Weighted clusters for the spin-1/2 Heisenberg model on a bond-depleted checkerboard lattice, J = (1, 1)

Spins 1/2 sit on an infinite checkerboard lattice with 1/3 of its bonds removed. Its 2D cell has two sites (A1, A2), and A1(0,1) is A1 shifted by (0,1) cells. Each cell's four bonds form two symmetry classes:
class 1, J₁ = 1: A1–A1(0,1), A2–A2(1,0) (making chains)
class 2, J₂ = 1: A1–A2, A1–A2(−1,1) (making chains)
H = Σ J Sᵢ·Sⱼ counts each bond once, with ħ = 1. Bound the ground-state energy per site, e.

Bounds are rounded outwards (lower ones down, upper ones up), and a tiny safety margin can shift even round values. Unless stated otherwise, gaps and percentages come from the printed numbers.

Let c₁, c₂ be the means of ⟨S·S⟩ over each class. Then e = c₁ + c₂. Adding angular momenta shows 2c₁ + 2c₂ ≥ −3/2 on a four-arm star (A1, A2, A1(0,1), A1(0,−1), A2(−1,1)). Multiplying by 0.5 gives e ≥ −0.7500.

Any state bounds e from above. These repeat a unit along the given cell vectors, perhaps with commuting or disjoint gates on top, so that interval arithmetic can evaluate them on the infinite lattice.
optimized unit | repeated by | e ≤
four unentangled spins | (1,1) (1,−1) | −0.5 + 10⁻⁶
four spins with 8 commuting gates exp(−iθSᶻSᶻ), one a bond, in local axes | (1,1) (1,−1) | −0.6394
one 16-site cluster | (2,2) (2,−2) | −0.6106
one 16-site cluster joined by four 4-site gates | (2,−2) (1,3) | −0.6560

For Anderson's cluster bound, spread one cell's total couplings, 2 for c₁ and 2 for c₂, over the matching terms in a cluster, to make an operator W. Averaged over its symmetry copies, ⟨W⟩ = 2e in the ground state, so e ≥ λ/2 for its lowest eigenvalue λ. The weights can be tuned, and other terms added with weights that cancel over equivalent places, since neither changes that average. These are six of 48 clusters tried with tuned weights, each the best trade-off of bound and simplicity in its size range, except IV, picked as a weaker contrast:
I, A1 with its four neighbours: A1, A2, A2(−1,1), A1(0,1), A1(0,−1)
II, A1 with its four neighbours and two further sites: A1, A2, A2(−1,1), A1(0,1), A1(0,−1), A2(1,0), A2(−2,1)
III, A1 with its four neighbours and six further sites: A1, A2, A2(−1,1), A1(0,1), A1(0,−1), A2(−1,0), A2(0,1), A2(0,−1), A2(−1,2), A1(0,2), A1(0,−2)
IV, a hexagon with six of its ten neighbours: A1, A2, A2(1,0), A1(1,0), A2(0,1), A1(0,1), A1(1,−1), A2(−1,1), A1(1,1), A2(1,1), A1(0,−1), A2(−1,0)
V, A1 with its four neighbours and eight further sites: A1, A2, A2(−1,1), A1(0,1), A1(0,−1), A2(−1,0), A2(0,1), A1(1,−1), A1(−1,1), A2(1,0), A2(−2,1), A1(0,2), A1(0,−2)
VI, a square with its eight neighbours and four further sites: A1, A2, A2(−1,0), A1(0,−1), A1(−1,0), A2(0,−1), A1(1,−1), A2(−1,1), A1(0,1), A2(1,0), A1(0,−2), A2(−2,0), A1(1,0), A2(0,1), A1(−1,−1), A2(−1,−1)

The table has certified lower bounds on e, with the number of free weights in brackets. The gap is from a row's best bound to the best trial state's energy, relative to that energy's magnitude, 0.6560.
cluster | sites | bonds by class | equal weights | tuned weights | added pair terms | added four-site terms | gap | seconds
I | 5 | 2+2 | −0.7501 | none free | none free | none free | 14% | <0.1
II | 7 | 4+2 | −0.8272 | −0.7501 (1) | −0.7501 (2) | none free | 14% | <0.1
III | 11 | 6+6 | −0.7758 | −0.7252 (4) | −0.7191 (13) | −0.7188 (109) | 9.6% | 27
IV | 12 | 8+8 | −0.7832 | −0.7328 (3) | −0.7079 (8) | −0.7071 (56) | 7.8% | 3
V | 13 | 8+6 | −0.7581 | −0.7161 (5) | −0.6941 (23) | not run | 5.8% | 3
VI | 16 | 10+12 | −0.7910 | −0.7153 (5) | −0.7024 (17) | not run | 7.1% | 28
On V, tuned weights close 41% of the gap from −0.7581 and added pair terms 22%.

Number the sites of V from 1 to 13. Each row's terms share its weight evenly.
for | terms | equal weight | mean in a ground state of that W | tuned weight
c₁ | 1–4, 1–5 | 0.5 | −0.274 | 0.94
c₁ | 2–6, 3–7 | 0.5 | −0.286 | 0.44
c₁ | 2–10, 3–11 | 0.5 | −0.354 | 0.45
c₁ | 4–12, 5–13 | 0.5 | −0.422 | 0.17
c₂ | 1–2, 1–3 | 2/3 | −0.318 | 1.38
c₂ | 2–8, 3–9 | 2/3 | −0.464 | 0.46
c₂ | 4–7, 5–6 | 2/3 | −0.490 | 0.16
Equal weights let c₂ be −0.490 on 4–7 but −0.318 on the equivalent 1–2. Tuning gives these two terms the weights 0.080 and 0.69, and both means become −0.363 in a mixture of the tuned W's lowest states. For total Sᶻ = 1/2, 3/2, 5/2, 7/2, 9/2, W's lowest levels are −1.4320, −1.4320, −1.4320, −1.2555, −0.9796, and no other sector goes below the least of them. With these rounded weights, interval Cholesky factorization proves W ≥ −1.4321, so e ≥ −0.7161.

That optimum still tells apart operators that the lattice makes equivalent. Added terms equalize the sets (a), (b) and (c) in turn, each the best of up to four tried, using seven of the 18 further free weights.
set | added terms | mean just before its turn | weight
(a) | S·S on 1–12, 1–13 | 0.177 | −0.534
(a) | S·S on 4–5 | 0.225 | 0.259
(a) | S·S on 6–10, 7–11 | 0.243 | 0.275
(b) | S·S on 6–7 | 0.195 | −0.146
(b) | S·S on 8–13, 9–12 | 0.238 | 0.146
(c) | S·S on 1–10, 1–11 | 0.194 | −0.237
(c) | S·S on 2–4, 3–5 | 0.218 | 0.101
(c) | S·S on 6–8, 7–9 | 0.232 | 0.143
(c) | S·S on 6–9, 7–8 | 0.216 | −0.07
(c) | S·S on 6–13, 7–12 | 0.233 | 0.063
The seven earlier weights are now 0.993, 0.52, 0.452, 0.035, 1.453, 0.468, 0.079. With this rounding, W ≥ −1.4019, so e ≥ −0.7010, a gain of 0.0151. With unrounded weights, the three steps bring 71%, 14% and 15% of the gain. The table's −0.6941 comes from a separate certificate, with all 23 free weights tuned to seven decimals.

The best lower bound is the table's entry for V with added pair terms, whose certificate isn't printed. So −0.6941 ≤ e ≤ −0.6560, which is 0.1560 to 0.1941 below the unentangled state's −0.5. Quantum Monte Carlo on 968 sites at temperature 1/40 gives an uncertified −0.6626 ± 0.0001, 83% of the way from the lower bound to the upper.
uncertified mean | optimum of cluster V | best trial state | difference × coefficient in e
c₁ | −0.3501 | −0.3270 | 0.0231
c₂ | −0.3439 | −0.3291 | 0.0148
The last column adds up to 0.0379, which differs from cluster V's gap of 0.0381 owing to rounding.

Retuning cluster V, without added terms, at other values of J₂ gives these bounds, beside its uncertified means:
J₂ | e ≥ | c₁ | c₂
0.25 | −0.5002 | −0.45 | −0.18
0.5 | −0.5562 | −0.42 | −0.26
0.75 | −0.6300 | −0.39 | −0.32
1.25 | −0.8103 | −0.32 | −0.39
1.5 | −0.9098 | −0.30 | −0.41
2 | −1.1188 | −0.26 | −0.43
Used as a trial state at another J₂, the original ground state has energy e + (c₂)(J₂ − 1), which can't be below that row's bound. Since e ≤ −0.6560, J₂ = 2 gives c₂ ≥ (−1.1188 + 0.6560)/1 ≥ −0.463 and J₂ = 0.25 gives c₂ ≤ (−0.5002 + 0.6560)/(−0.75) ≤ −0.207.